Replacing an exponential by a rational function for a Yukawa well in three dimensions

(a) A particle in three dimensions has H = −∇² + V with V = 1/r − 20e^(−r)/r (ħ²/2m = 1). E₀ is its lowest energy. Enclose E₀ using only rational arithmetic for the lower bound.
(b) As in (a), with V = 2/r − 20e^(−r)/r.
(c) As in (a), with V = 4/r − 20e^(−r)/r.

Bounds are rounded outwards (lower ones down, upper ones up). Gaps and percentages come from the rounded numbers as printed.

(a) The ground state has no node, so work among radial states. Here ∇²ψ = ψ″ + 2ψ′/r, with weight r².

For real W(r), integrating ‖ψ′ + Wψ‖² by parts gives H = A†A + U, with A = d/dr + W and U = V + div W − W², where div W = W′ + 2W/r (it is enough to treat ψ that vanish near r = 0). As A†A ≥ 0, E₀ ≥ inf U, and a number lies under U if the difference can be written with no negative term. Cutting the series of e^r makes the well deeper, so V may be replaced by a rational function under it.

With V ≥ 1/r − 20/(r + r²) and W = (213r + 238)/(25(r + 1)),
  div W − W² = −(45369r³ + 90738r² + 34719r − 11900)/(625r(r + 1)²)
  r(r + 1)²(U + 585/8) = 2673r³/5000 + 5173r²/2500 − 2127r/5000 + 1/25 = (r − 1/6)²(2673r/5000 + 36/25) + 4037r²/5000 + 159r/4000 ≥ 0
so E₀ ≥ −585/8 = −73.125.

With V ≥ 1/r − 20/(r + r² + r³/2) and W = (37r + 38)/(2(r² + 2r + 2)),
  div W − W² = −(1295r³ + 2516r² + 848r − 304)/(4r(r² + 2r + 2)²)
  (r² + 2r + 2)²(U + 362/5) = 362r⁴/5 + 1453r³/5 + 5189r²/20 − 409r/5 + 28/5 = (r − 1/8)²(362r²/5 + 3087r/10 + 937171/4640) + (3872/29)(r − 381/2816)² ≥ 0
so E₀ ≥ −362/5 = −72.4.

Upper bound. With the true V, ψ = e^(−ar) has ⟨H⟩ = a² + a − 20a(2a/(2a + 1))², least near a = 9.43. For a = 19/2, E₀ ≤ 361/4 + 19/2 − 190(19/20)² = −2869/40 = −71.725.

So −72.400 ≤ E₀ ≤ −71.725, a gap of 0.76% of the kinetic energy (88.9). Numerically (uncertified) E₀ ≈ −71.7319. On the same scale the lower bounds −73.125 and −72.400 miss it by 1.6% and 0.75%, and the upper by 0.0078%.

(b) With V ≥ 2/r − 20/(r + r²) and W = 2(99r + 113)/(25(r + 1)),
  div W − W² = −4(9801r³ + 19899r² + 7644r − 2825)/(625r(r + 1)²)
  r(r + 1)²(U + 64) = 796r³/625 + 1654r²/625 − 576r/625 + 2/25 = (r − 1/6)²(796r/625 + 72/25) + 358r²/1875 + 17r/5625 ≥ 0
so E₀ ≥ −64.

With V ≥ 2/r − 20/(r + r² + r³/2) and W = 18(r + 1)/(r² + 2r + 2),
  div W − W² = −18(17r³ + 32r² + 10r − 4)/(r(r² + 2r + 2)²)
  (r² + 2r + 2)²(U + 316/5) = 316r⁴/5 + 1274r³/5 + 1038r²/5 − 472r/5 + 44/5 = (r − 1/6)²(316r²/5 + 4138r/15 + 38323/144) + (22801/720)(r − 191/906)² ≥ 0
so E₀ ≥ −316/5 = −63.2.

Upper bound. With the true V, ψ = e^(−ar) has ⟨H⟩ = a² + 2a − 20a(2a/(2a + 1))², least near a = 8.92. For a = 9, E₀ ≤ 81 + 18 − 180(18/19)² = −22581/361 < −62.551.

So −63.200 ≤ E₀ ≤ −62.551, a gap of 0.82% of the kinetic energy (79.5). Numerically (uncertified) E₀ ≈ −62.5597. On the same scale the lower bounds −64.000 and −63.200 miss it by 1.8% and 0.81%, and the upper by 0.011%.

(c) With V ≥ 4/r − 20/(r + r²) and W = (136r + 161)/(20(r + 1)),
  div W − W² = −(18496r³ + 38352r² + 14541r − 6440)/(400r(r + 1)²)
  r(r + 1)²(U + 142/3) = 82r³/75 + 209r²/75 − 1223r/1200 + 1/10 = (r − 1/6)²(82r/75 + 709/225) + r/1200 + 101/8100 ≥ 0
so E₀ ≥ −142/3 > −47.34.

With V ≥ 4/r − 20/(r + r² + r³/2) and W = (81r + 97)/(12(r + 1)),
  div W − W² = −(6561r³ + 13770r² + 5329r − 2328)/(144r(r + 1)²)
  r(r + 1)²(r² + 2r + 2)(U + 741/16) = 3r⁵/4 + 5r⁴/2 + 749r³/36 + 151r²/9 − 91r/18 + 1/3 = (r − 1/8)²[(3/4)r(r − 128/27)² + 224r/243 + 64/3] + 1411r⁴/144 + 317r³/256 ≥ 0
so E₀ ≥ −741/16 > −46.32.

Upper bound. With the true V, ψ = e^(−ar) has ⟨H⟩ = a² + 4a − 20a(2a/(2a + 1))², least near a = 7.90. For a = 8, E₀ ≤ 64 + 32 − 160(16/17)² = −13216/289 < −45.73.

So −46.32 ≤ E₀ ≤ −45.73, a gap of 0.95% of the kinetic energy (62.4). Numerically (uncertified) E₀ ≈ −45.743. On the same scale the lower bounds −47.34 and −46.32 miss it by 2.6% and 0.92%, and the upper by 0.021%.